Width of the first band of the optical superlattice 6 cos 2x − 4 cos 4x

An atom on the infinite line has H = −d²/dx² + V with V = 6 cos 2x − 4 cos 4x, of period π, in recoil units. Bound the width of band 1, counting the lowest as 1.

Bounds are rounded outwards (lower ones down, upper ones up). Percentages, and bounds on the width for this V, come from the printed numbers.

V is even, so by Floquet theory gap n lies between the levels aₙ and bₙ that grow out of cos nx and sin nx. Band 1 runs from a₀ to min(a₁, b₁), and bounding all three as below shows that these are a₀ and b₁. Adding the amplitudes gives V ≥ v = −10.

a₀ is the lowest level among 1, cos 2x, cos 4x, …, where
V × 1 = 6 cos 2x − 4 cos 4x
V cos 2x = 3 − 2 cos 2x + 3 cos 4x − 2 cos 6x
V cos 4x = −2 + 3 cos 2x + 3 cos 6x − 2 cos 8x
V cos 6x = −2 cos 2x + 3 cos 4x + 3 cos 8x − 2 cos 10x
V cos 8x = −2 cos 4x + 3 cos 6x + 3 cos 10x − 2 cos 12x
Twice the mean of f(H − E)g, for f and g up to cos 8x, is the matrix

  [−2E, 6, −4, 0, 0]
  [6, 2 − E, 3, −2, 0]
  [−4, 3, 16 − E, 3, −2]
  [0, −2, 3, 36 − E, 3]
  [0, 0, −2, 3, 64 − E]

At E = −4.274 its pivots in Gaussian elimination (exact in sign) are 8.55, 2.06, 2.05, 1.97 and −0.104. As one is negative, min–max gives a₀ < −4.274. On the omitted waves H − E ≥ q² + v − E, where q ≥ 10 is the wave number. So the Schur complement is at least the matrix minus Σ uuᵀ/(q² + v − E), with u each wave's column of couplings. For the lower bound take E = −4.27416:

omitted | u | denominator
cos 10x | (0, 0, 0, −2, 3) | 100 − 10 + 4.27416 = 94.27416
cos 12x | (0, 0, 0, 0, −2) | 144 − 10 + 4.27416 = 138.27416

The entries that change are
(4, 4): 40.27416 − 4/94.27416 ≈ 40.231731
(4, 5): 3 + 6/94.27416 ≈ 3.063644
(5, 5): 68.27416 − 9/94.27416 − 4/138.27416 ≈ 68.149766

The pivots become 8.55, 2.06, 2.05, 1.99 and 0.0585. As none is negative, a₀ ≥ −4.27416.

b₁ is the lowest level among sin x, sin 3x, sin 5x, …, where
V sin x = −3 sin x + 5 sin 3x − 2 sin 5x
V sin 3x = 5 sin x + 3 sin 5x − 2 sin 7x
V sin 5x = −2 sin x + 3 sin 3x + 3 sin 7x − 2 sin 9x
V sin 7x = −2 sin 3x + 3 sin 5x + 3 sin 9x − 2 sin 11x
V sin 9x = −2 sin 5x + 3 sin 7x + 3 sin 11x − 2 sin 13x
Up to sin 9x the matrix is

  [−2 − E, 5, −2, 0, 0]
  [5, 9 − E, 3, −2, 0]
  [−2, 3, 25 − E, 3, −2]
  [0, −2, 3, 49 − E, 3]
  [0, 0, −2, 3, 81 − E]

At E = −4.25473 its pivots are 2.25, 2.17, 1.97, 2.02 and −0.594. As one is negative, b₁ < −4.25473. For the lower bound take E = −4.25476:

omitted | u | denominator
sin 11x | (0, 0, 0, −2, 3) | 121 − 10 + 4.25476 = 115.25476
sin 13x | (0, 0, 0, 0, −2) | 169 − 10 + 4.25476 = 163.25476

The entries that change are
(4, 4): 53.25476 − 4/115.25476 ≈ 53.220054
(4, 5): 3 + 6/115.25476 ≈ 3.052059
(5, 5): 85.25476 − 9/115.25476 − 4/163.25476 ≈ 85.152171

The pivots become 2.25, 2.17, 1.97, 2.06 and 0.264. As none is negative, b₁ ≥ −4.25476.

So 0.01924 ≤ b₁ − a₀ ≤ 0.01943. With other numbers of waves in each sector:

waves | a₀ | b₁ | uncertainty/width | time
1 | [−8.4, 0.1] | [−6.7, −1.9] | 6.9×10⁴% | 4 ms
2 | [−5.0, −3.3] | [−4.41, −3.93] | 1.1×10⁴% | 3 ms
3 | [−4.31, −4.18] | [−4.260, −4.233] | 810% | 2 ms
4 | [−4.2749, −4.2695] | [−4.25487, −4.25390] | 33% | 2 ms
5 | [−4.27416, −4.27400] | [−4.254758, −4.254735] | 0.94% | 2 ms
6 | [−4.2741429, −4.2741400] | [−4.25475577, −4.25475541] | 0.017% | 2 ms
7 | [−4.27414270, −4.27414265] | [−4.25475575, −4.25475574] | 0.00031% | 2 ms

The width therefore lies in [0.01938690, 0.01938696], about 1.9% of the free value 1 − 0.

A band's Wannier function is centred on x = 0 if its two edges have the same parity, and on π/2 otherwise (Kohn, Zak). Certified with up to 24 waves, and rounded outwards:

band | bottom | top | centre
1 | a₀ ≥ −4.275 | b₁ ≤ −4.254 | π/2
2 | a₁ ≥ 3.474 | b₂ ≤ 4.914 | π/2
3 | a₂ ≥ 5.236 | a₃ ≤ 8.675 | 0

Changing one amplitude:

amplitude of cos 4x | width of band 1
4 | [0.0979, 0.0980]
0 | [0.0490, 0.0491]
−2 | [0.0313, 0.0314]
−4 | [0.0193, 0.0194]
−8 | [0.00726, 0.00727]
−12 | [0.00277, 0.00278]